Carrying a lower bound's operators from one geometry to the next: the π electrons of acrylamide with its C3–O bond stretched to 2.35 Å

Acrylamide (C₃H₅NO, SMILES C=CC(N)=O, with its heavy atoms numbered from the left), with its C3–O bond stretched from 1.21 to 2.35 Å. Bond lengths in Å: C1–C2 1.32; C3–N 1.36. We keep 6 electrons in 5 delocalized RHF/6-31G orbitals, named by their main parts, and freeze the other 32. Filled in the mean field: 1 = p(C2) + p(C3) + p(N), 2 = p(O), 3 = p(C1) + p(C2) − p(N). Empty: 4 = p(C1) − p(C2) − p(C3) + p(N), 5 = p(C1) − p(C2) + p(C3) − p(N).

Let a_p and b_p remove an up and a down electron from orbital p, and E_pq = a_p†a_q + b_p†b_q. Then H = Σ h_pq E_pq + ½ Σ (pq|rs) (E_pq E_rs − δ_qr E_ps) is defined by these rounded integrals, with h_pq = h_qp and (pq|rs) = (qp|rs) = (rs|pq). Any others are set to zero. That can drop small repulsion integrals, apart from their mean field, which we add to h. With that and the rounding, this H is only a model of the active space. Energies are in millihartree.
h11 = −1783, h22 = −1876, h33 = −1550, h44 = −1398, h55 = −1264, h12 = −16, h13 = 54, h14 = 32, h15 = 4, h23 = −2, h24 = −8, h25 = 5, h34 = 100, h35 = 35, h45 = 117
(11|11) = 453, (11|22) = 183, (11|33) = 276, (11|44) = 321, (11|55) = 308, (22|22) = 765, (22|33) = 153, (22|44) = 180, (22|55) = 178, (33|33) = 381, (33|44) = 334, (33|55) = 362, (44|44) = 382, (44|55) = 380, (55|55) = 419
(12|12) = 16, (13|13) = 82, (14|14) = 64, (15|15) = 41, (23|23) = 2, (24|24) = 2, (34|34) = 75, (35|35) = 73, (45|45) = 134
(11|12) = −40, (11|13) = −95, (11|14) = 36, (11|15) = −25, (11|23) = 17, (11|24) = −12, (11|25) = 8, (11|34) = −72, (11|35) = 3, (11|45) = −89, (22|12) = 77, (22|13) = −6, (22|14) = −13, (22|15) = 13, (22|23) = −14, (22|24) = 23, (22|25) = −21, (22|34) = −7, (22|35) = 2, (22|45) = −31, (33|12) = −16, (33|13) = 49, (33|15) = −18, (33|23) = −2, (33|24) = −3, (33|25) = 5, (33|34) = 16, (33|35) = −28, (33|45) = 67, (44|12) = −18, (44|13) = 15, (44|14) = −25, (44|15) = 27, (44|24) = −2, (44|34) = 11, (44|35) = 6, (44|45) = −19, (55|12) = −15, (55|13) = 42, (55|14) = −48, (55|15) = 14, (55|23) = −2, (55|25) = 2, (55|34) = −11, (55|35) = −45, (55|45) = −3
(12|13) = 15, (12|14) = −10, (12|15) = 7, (12|23) = −5, (12|24) = 5, (12|25) = −4, (12|34) = 10, (12|45) = 8, (13|14) = −41, (13|15) = 15, (13|23) = −11, (13|24) = 7, (13|25) = −3, (13|34) = 38, (13|35) = −27, (13|45) = 64, (14|15) = −33, (14|23) = 6, (14|24) = −8, (14|25) = 4, (14|34) = 6, (14|35) = 33, (14|45) = 25, (15|23) = −3, (15|24) = 4, (15|25) = −4, (15|34) = 24, (15|35) = 18, (15|45) = −26, (23|24) = −2, (23|34) = −6, (23|35) = 3, (23|45) = −8, (24|34) = 2, (24|35) = −4, (25|34) = −4, (25|35) = −2, (34|35) = 44, (34|45) = 59, (35|45) = −2

E₀ is the lowest energy of this finite-basis H for 6 electrons with total spin 0. ⟨H⟩ is linear in the moments γ_pq = ⟨E_pq⟩ and Γ(pq|rs) = ⟨E_pq E_rs⟩ − δ_qr γ_ps, the spin-free one- and two-electron reduced density matrices (RDMs). As H is real, we can take the state to be real, with γ_pq = γ_qp and Γ(pq|rs) = Γ(rs|pq) = Γ(qp|sr). Minimizing ⟨H⟩ over all values of the moments that meet a chosen set of necessary conditions is a semidefinite program, and gives a lower bound (the variational 2-RDM method, or bootstrap).

Our operators are the excitations E_pq, the triplet excitations M_pq = √6 b_p†a_q, the singlet pairs S_pq = b_q a_p + b_p a_q, the triplet pairs T_pq = √6 a_q a_p, the hole pairs S† and T†, and c_p = √2 a_p and c†. The square roots only clear fractions. Averaging a state over all directions of its spin leaves γ and Γ unchanged, so we always do so, for trial states too. Then γ and Γ determine the averages of our operators' products, through ⟨a_p†a_q⟩ = γ_pq/2, ⟨a_p†b_r†b_s a_q⟩ = [2Γ(pq|rs) + Γ(ps|rq)]/6 and ⟨a_p†a_r†a_s a_q⟩ = [Γ(pq|rs) − Γ(ps|rq)]/6, and the same with a and b exchanged.

The N-representability conditions that we impose are:
- Sum rules, two for the number of electrons and one for the total spin: Σ γ_pp = 6, Σ_r Γ(pq|rr) = 5γ_pq and Σ_r Γ(pr|rq) = −γ_pq.
- The square O†O has ⟨O†O⟩ ≥ 0 for every real combination O of the operators in a chosen basis, so that their moment matrix ⟨A†B⟩ is positive semidefinite. It has a block for each type of operator, and the constant 1 counts as type E. Complete blocks give the P (S, T), Q (S†, T†) and G (E, M) conditions.

For a cubic operator O, the three-body terms cancel in the anticommutator {O†, O} = O†O + OO†, which we take as its square. So ⟨{O†, O}⟩ ≥ 0 is one more condition on the same moments (Erdahl). Cubic operators in the basis get blocks of their own, with entries ⟨{A†, B}⟩. The blocks Ec and Ma hold the products E_pq c_r (spin 1/2) and M_pq a_r (spin 3/2), and if complete they give the T2 condition. Sc and Ta hold S_pq c_r (spin 1/2) and T_pq a_r (spin 3/2), and give T1. Not all are independent, as S_pq c_r + S_qr c_p + S_rp c_q = 0.

This H is small enough to diagonalize, so we do that first. To make a trial state, we take the main kets of the exact lowest state, and optimize and round their amplitudes. This trial state, which we don't normalize, gives an upper bound. In its kets, pq creates the singlet pair a_p†b_q† + a_q†b_p†, and pp creates a_p†b_p†.
ψ = 1000|11 22 33⟩ − 128|11 22 44⟩ − 81|11 22 45⟩ − 81|11 22 55⟩ − 73|22 33 44⟩ − 38|22 33 55⟩ + 35|22 33 45⟩ + 34|11 22 34⟩ + 33|13 22 45⟩ + 23|13 22 55⟩ + 19|22 44 55⟩ − 18|14 22 33⟩ + 17|15 22 33⟩ − 12|14 22 35⟩ − 10|12 33 44⟩ + 9|13 22 44⟩ − 7|22 34 55⟩ − 6|11 22 35⟩ − 5|11 23 45⟩ + 4|12 33 45⟩ − 4|12 33 55⟩ − 4|15 22 44⟩ − 3|11 23 55⟩ + 3|14 22 55⟩ + 3|22 35 44⟩ − 2|11 25 33⟩ − 2|11 33 44⟩ + 2|12 44 55⟩
Its energy is U ≈ −6608.110, and its correlation energy, counted from its first ket, is 37. The orbitals hold 1.97, 2.00, 1.92, 0.07 and 0.04 electrons. By the gap we mean U minus the lower bound, and by a gain or loss a rise or fall of the lower bound. We also use E₀ to judge our progress and decide when to stop.

We start with every linear and quadratic operator in the basis. The bound is then −6608.945.

At each step we look for single operators or small groups that would rule out the current minimizer, and shortlist them, mainly by cheap estimates that use ψ. We try each candidate by solving again, and keep the one that raises the bound most per operator. Those that we show or work through are picked afterwards: the winner, and a sample that favours large gains and violations. Choices are made before rounding, and ties or very near ties are broken arbitrarily. Gains, losses and computed bounds follow from the rounded gaps, so a very small gain or loss shows as zero. Moments, matrix entries, weights and other diagnostics are each rounded from unrounded values, so they can disagree in the last digits, or show as zero when small. Numbers are computed in floating point unless they are called proved. Proved bounds are rounded outwards, and the windows between them come from the printed numbers, as do percentages. By the minimizer we mean the optimal moments, taken near their analytic centre if they aren't unique.

The dual solution is a certificate: it writes ⟨H⟩ as the bound plus nonnegative terms, such as weighted squares. A term's slack is its value in ψ, so the slacks add up to the gap and show where the bound, or ψ, falls short. In a tight certificate, an operator's square can therefore have a large weight only if the operator nearly annihilates ψ. A certificate's split into squares isn't unique, so squares that we quote in different places can come from different splits. In tables, O combines the new operators, and perhaps some already in the basis, so that its square has a negative average at the minimizer.

Step 1. The gap is 0.835. We try 23 candidates, and show 6.
Slack in each block or other part of the certificate, leaving out any that rounds to zero: E 0.27, M 0.22, S 0.18, S† 0.11, T† 0.06.
Terms with most slack, taking at most one from each block: the square of E45 + 0.89 E34 + 0.89 E33 − 1.43 + … with weight 66 has 0.16; the square of M33 + 0.79 M45 + 0.67 M35 + 0.56 M11 + … with weight 20 has 0.13.
add | O | ⟨{O†, O}⟩ | in ψ | gain
M11a3, M31a3, M31a5, M43a5, M53a5 | M31a3 + 0.8 M11a3 + 0.8 M53a5 − 0.3 M43a5 + 0.2 M31a5 | −0.022 | 0.0082 | 0.288
S11c4, S11c5, S15c3, S33c4, S55c4 | S15c3 + 0.7 S11c5 − 0.6 S11c4 + 0.5 S33c4 + 0.04 S55c4 | −0.021 | 0.010 | 0.323
S13c4, S14c5, S33c5, S34c1, S35c4 | S34c1 − 0.7 S13c4 − 0.4 S14c5 + 0.4 S35c4 − 0.3 S33c5 | −0.017 | 0.012 | 0.133
S15c3 | S15c3 | −0.00076 | 0.0055 | 0.002
S15c4, S33c5, S34c5, S35c4 | S15c4 − 0.9 S34c5 + 0.8 S35c4 + 0.2 S33c5 | −0.021 | 0.010 | 0.186
S34c1, S44c1 | S34c1 + 0.2 S44c1 | −0.0049 | 0.0057 | 0.061
We keep S11c4, S11c5, S15c3, S33c4 and S55c4.

Steps 2 and 3, showing only what we keep:
step | gap | add | O | ⟨{O†, O}⟩ | in ψ | gain
2 | 0.512 | S13c4 | S13c4 + 0.7 S11c5 − 0.3 S11c4 + 0.04 S55c4 | −0.0052 | 0.0039 | 0.059
3 | 0.453 | S55c1 | S13c4 + 0.7 S11c5 − 0.3 S11c4 − 0.15 S55c1 + 0.04 S55c4 | −0.0015 | 0.0026 | 0.049

With 7 operators added, the gap is 0.404. We stop here, because the gap is small enough. Complete blocks would leave 0.015. We try removing each cubic operator in turn, but drop none.

The sum-of-squares certificate for the conditions that we chose, rounded to rational numbers and verified in exact arithmetic, proves E₀ ≥ −6608.514. These are some of its main squares:
weight | operator | slack
76 | E34 + 0.6 E33 + 0.59 E45 − 1.13 + … | 0.078
48 | S55 + 0.72 S44 + 0.18 S33 + 0.09 S11 + … | 0.014
51 | S15c3 − 0.4 S11c4 + 0.36 S11c5 + 0.2 S33c4 + … | 0.052
34 | S13c4 + 0.5 S11c5 − 0.15 S11c4 − 0.14 S33c4 + … | 0.043
To see why S55 and S33 go together, note that S55|11 22 55⟩ = S33|11 22 33⟩. These kets have amplitudes −81 and 1000 in ψ, so they cancel in S55 + 0.081 S33. Its square averages to 0.011 in ψ, against 0.036 for S55 alone.
Since S15c3 takes an electron from the nearly empty orbital 5, and its adjoint puts an electron into the nearly full orbital 1, both nearly annihilate ψ, and its square averages to only 0.0055 there.
Since S13c4 takes an electron from the nearly empty orbital 4, and its adjoint puts an electron into the nearly full orbital 1, both nearly annihilate ψ, and its square averages to only 0.031 there.

With the trial state, we have proved −6608.514 ≤ E₀ ≤ −6608.110, a window of 0.404, or 1.1% of ψ's correlation energy. Our earlier diagonalization gave E₀ ≈ −6608.125, so the lower bound is off by 0.389 and the upper by 0.015.

The next geometry: the π electrons of acrylamide with its C3–O bond stretched to 1.40 Å. The orbitals are now 1 = p(C2) + p(C3) + p(N) + p(O), 2 = p(C1) + p(C2) + p(N) − p(O), 3 = p(C1) + p(C2) − p(N) + p(O), 4 = p(C1) − p(C2) − p(C3) + p(N) + p(O), 5 = p(C1) − p(C2) + p(C3) − p(N) − p(O). We number each geometry's orbitals to match the last as well as we can, by their names, integrals and mean-field density, and carry each operator over by those numbers. H now has these integrals:
h11 = −2010, h22 = −1798, h33 = −1734, h44 = −1558, h55 = −1449, h12 = 60, h13 = 38, h14 = 67, h15 = −33, h23 = 111, h24 = 79, h25 = 29, h34 = 100, h35 = 41, h45 = 193
(11|11) = 398, (11|22) = 303, (11|33) = 312, (11|44) = 314, (11|55) = 321, (22|22) = 422, (22|33) = 279, (22|44) = 313, (22|55) = 310, (33|33) = 330, (33|44) = 314, (33|55) = 328, (44|44) = 364, (44|55) = 368, (55|55) = 406
(12|12) = 76, (13|13) = 96, (14|14) = 56, (15|15) = 44, (23|23) = 91, (24|24) = 64, (25|25) = 54, (34|34) = 67, (35|35) = 54, (45|45) = 131
(11|12) = 6, (11|13) = −67, (11|14) = −8, (11|15) = 9, (11|23) = −59, (11|24) = −5, (11|25) = −26, (11|34) = −58, (11|35) = 6, (11|45) = −89, (22|12) = −86, (22|13) = 43, (22|14) = 15, (22|15) = −12, (22|23) = −55, (22|24) = −74, (22|25) = 48, (22|34) = 23, (22|35) = −29, (22|45) = −43, (33|12) = 33, (33|13) = −14, (33|14) = 4, (33|15) = −15, (33|23) = 20, (33|24) = 14, (33|25) = −23, (33|34) = −20, (33|35) = −6, (33|45) = 20, (44|12) = −6, (44|13) = 24, (44|14) = −27, (44|15) = 28, (44|23) = 20, (44|24) = 12, (44|34) = 12, (44|35) = 3, (44|45) = −4, (55|12) = 3, (55|13) = 37, (55|14) = −51, (55|15) = 24, (55|23) = 38, (55|25) = −32, (55|34) = −14, (55|35) = −32
(12|13) = −41, (12|14) = 2, (12|15) = −10, (12|23) = 42, (12|24) = 51, (12|25) = −42, (12|34) = −28, (12|35) = 13, (12|45) = 42, (13|14) = −29, (13|15) = 12, (13|23) = 46, (13|24) = −26, (13|25) = 19, (13|34) = 45, (13|35) = −34, (13|45) = 42, (14|15) = −34, (14|23) = −25, (14|24) = −2, (14|25) = 28, (14|34) = 14, (14|35) = 22, (14|45) = 18, (15|23) = 6, (15|24) = 17, (15|34) = 12, (15|35) = 15, (15|45) = −28, (23|24) = 38, (23|25) = −23, (23|34) = 20, (23|35) = −11, (23|45) = 86, (24|25) = −16, (24|34) = 6, (24|35) = 40, (24|45) = 33, (25|34) = 49, (25|35) = 20, (34|35) = 20, (34|45) = 40, (35|45) = −4

As before, we first diagonalize H and make a trial state:
ψ = 1000|11 22 33⟩ − 108|11 33 44⟩ − 98|11 22 44⟩ + 61|11 23 45⟩ − 60|11 22 55⟩ − 54|11 33 55⟩ − 53|22 33 44⟩ + 48|11 24 33⟩ − 39|11 22 45⟩ − 38|22 33 55⟩ + 31|22 33 45⟩ + 25|11 23 55⟩ + 25|12 33 45⟩ + 23|13 22 45⟩ + 22|11 23 44⟩ + 21|13 22 55⟩ − 21|14 22 33⟩ + 20|11 44 55⟩ + 20|13 22 44⟩ + 20|15 22 33⟩ − 17|11 25 33⟩ − 13|14 25 33⟩ − 12|11 25 34⟩ + 11|11 22 34⟩ + 10|15 22 34⟩ + 9|11 33 45⟩ + 9|22 44 55⟩ + 9|33 44 55⟩ − 8|13 44 55⟩ − 7|11 24 55⟩ − 7|23 44 55⟩ + 6|11 22 35⟩ − 6|11 34 55⟩ − 5|12 33 44⟩ + 4|11 25 44⟩ − 4|24 33 55⟩ − 3|11 35 44⟩ + 3|13 24 55⟩ − 3|15 22 44⟩ + 3|15 23 44⟩ − 3|22 34 55⟩ + 2|14 22 55⟩ − 2|15 33 44⟩ + 2|22 35 44⟩
Its energy is U ≈ −6931.633, and its correlation energy, counted from its first ket, is 48. The orbitals hold 1.98, 1.94, 1.95, 0.08 and 0.05 electrons.

With the same 7 cubic operators, the bound is −6933.077 and the gap is 1.444. This is what removing some of them would lose, for the last H and for this one:
operator | loss before | loss now
S11c4 | 0.325 | 0.000
S11c5 | 0.204 | 0.000
S13c4 | 0.092 | 0.000
S15c3 | 0.266 | 0.000
S33c4 | 0.085 | 0.000
S55c1 | 0.049 | 0.000
S55c4 | 0.179 | 0.000

Step 1. The gap is 1.444. We try 22 candidates, and show 8.
Terms with most slack: the square of E45 + 0.75 E33 + 0.73 E34 − 2.33 + … with weight 83 has 0.21; the square of M15 + 0.81 M35 + 0.78 M24 + 0.77 M45 + … with weight 11 has 0.17; the square of S45 − 0.53 S44 − 0.41 S55 − 0.18 S35 + … with weight 41 has 0.17.
add | O | ⟨{O†, O}⟩ | in ψ | gain
M13a4, M31a4, M54a5 | M54a5 + 0.4 M13a4 + 0.3 M31a4 | −0.0057 | 0.011 | 0.035
S12c5, S15c2, S35c2 | S35c2 + 0.8 S15c2 − 0.6 S12c5 − 0.5 S13c4 − 0.2 S11c4 | −0.017 | 0.031 | 0.145
S12c5, S25c1 | S12c5 + 0.5 S13c4 − 0.5 S15c3 + 0.3 S25c1 + 0.2 S11c4 | −0.0013 | 0.0084 | 0.017
S15c2, S25c1, S35c2 | S35c2 + 0.9 S15c2 − 0.3 S13c4 + 0.2 S25c1 − 0.1 S33c4 | −0.0091 | 0.022 | 0.145
S15c2, S35c2 | S35c2 + 0.8 S15c2 − 0.2 S13c4 − 0.1 S33c4 | −0.0071 | 0.021 | 0.048
S15c4, S34c5, S35c4 | S35c4 + 0.8 S15c4 − 0.3 S34c5 | −0.012 | 0.015 | 0.096
S15c4, S35c4 | S35c4 + 0.9 S15c4 | −0.0086 | 0.028 | 0.053
S15c4, S35c4, S55c2 | S35c4 + 0.8 S15c4 − 0.2 S55c2 | −0.014 | 0.011 | 0.124
We keep S12c5, S15c2 and S35c2. The new certificate has S12c5 in the square of S35c2 + 0.93 S15c2 − 0.81 S12c5 − 0.74 S13c4 + …, with weight 10, and its cross terms with S12c5 supply 15 of the coefficient 76 of Γ(12|21) in ⟨H⟩.

Step 2. The gap is 1.299. We try 61 candidates, and show 5.
Slack by part: E 0.37, M 0.24, S 0.18, S† 0.16, T† 0.10, Sc 0.25.
Gains from some candidates: S15c4, S34c5 and S35c4 → 0.037; S22c5 → 0.017; S23c4 → 0.033; S24c5 and S33c5 → 0.052; S34c2 → 0.029.
A larger group can help where its members can't. So when progress is slow, we may also add many of a block's operators at once, and repeatedly drop those that the certificate needs least. Of the groups along the way that are small enough for one step (never over 14) and keep over 15% of the gain that the pruning starts with, we take the one that gains most per operator. Blocks that are hardly violated or lack fewer than four operators are left out. A dash means that the operators added gain too little to be worth pruning, or that pruning left no such group. In block Ec the pruning starts from only 64 of the missing operators.
block | lowest eigenvalue if complete | missing operators | gain from all | group left by pruning | its gain | per operator
Ec | −0.020 | 125 | 1.268 | – | – | –
Ma | −0.020 | 50 | 1.163 | M11a4, M13a4, M14a5, M23a5, M24a5, M44a5, M54a5 | 0.175 | 0.025
Sc | −0.022 | 40 | 1.113 | S22c5, S33c5, S44c5 | 0.173 | 0.058
We keep S22c5, S33c5 and S44c5.
Along the way we also measured S33c5 and S44c5 together, which would have gained 0.140. That is more per operator than our choice, but we passed them over for gaining too little in all.

Step 3. The gap is 1.126. We try 41 candidates, and show 2.
add | O | ⟨{O†, O}⟩ | in ψ | gain
S15c4, S34c5, S35c4 | S35c4 + 0.9 S15c4 − 0.4 S34c5 + 0.2 S33c5 + 0.02 S44c5 + 0.02 S55c4 | −0.0039 | 0.013 | 0.056
S24c1 | (no short one found with round coefficients and a sizeable violation) | – | – | 0.044
We keep S24c1.

Step 4. The gap is 1.082. We try 39 candidates, and show 3.
Terms with most slack: the square of S35c2 − 0.83 S12c5 + 0.72 S15c2 + 0.7 S15c3 + … with weight 14 has 0.23; the square of E45 + 0.94 E34 + 0.85 E33 − 2.69 + … with weight 61 has 0.17; the square of M15 + 0.92 M35 + 0.73 M34 + 0.54 M24 + … with weight 13 has 0.12.
add | O | ⟨{O†, O}⟩ | in ψ | gain
M42a5, M44a5, M52a4 | M44a5 − 0.7 M42a5 − 0.5 M52a4 | −0.0011 | 0.0081 | 0.000
S23c5 | (no short one found with round coefficients and a sizeable violation) | – | – | 0.036
S24c5, S34c5, S55c3 | S24c5 + 0.6 S34c5 + 0.6 S35c2 + 0.5 S15c2 − 0.4 S22c5 − 0.3 S55c3 | −0.0043 | 0.015 | 0.056
We keep S23c5. The new certificate has S23c5 in the square of S35c2 − 0.97 S12c5 − 0.92 S13c4 + 0.78 S15c2 − 0.44 S23c5 + …, with weight 9.3, and its cross terms with S23c5 supply 22 of the coefficient 86 of Γ(13|22) in ⟨H⟩.

Steps 5 and 6, showing only what we keep:
step | gap | add | O | ⟨{O†, O}⟩ | in ψ | gain
5 | 1.046 | S14c3 | (no short one found with round coefficients and a sizeable violation) | – | – | 0.035
6 | 1.011 | S44c1 | (no short one found with round coefficients and a sizeable violation) | – | – | 0.019

With 10 operators added, the gap is 0.992. We stop here to keep the program small. We try removing each cubic operator in turn, and drop S11c5 and S55c1, which add little. The gap is then 0.992.

The sum-of-squares certificate for the conditions that we chose, rounded to rational numbers and verified in exact arithmetic, proves E₀ ≥ −6932.625. These are some of its main squares:
weight | operator | slack
75 | E45 + 0.87 E33 + 0.7 E44 − 2.72 + … | 0.15
65 | E25 + 0.62 E34 + 0.55 E14 + 0.49 E35 + … | 0.09
60 | S23† − 0.94 S22† + 0.58 S24† + 0.51 S12† + … | 0.01
13 | S15c2 + 0.99 S15c3 − 0.78 S12c5 + 0.64 S35c2 + … | 0.21

With the trial state, we have proved −6932.625 ≤ E₀ ≤ −6931.632, a window of 0.993, or 2.1% of ψ's correlation energy. Our earlier diagonalization gave E₀ ≈ −6931.662, so the lower bound is off by 0.963 and the upper by 0.030.

Here is a summary, with the gap that each H has if we give it the final basis, or complete blocks:
C3–O in Å | gap at first | added | dropped | kept | gap then | with the final basis | with complete blocks
2.35 | 0.835 | 7 | 0 | 7 | 0.404 | 0.400 | 0.015
1.4 | 1.444 | 10 | 2 | 15 | 0.992 | 0.992 | 0.031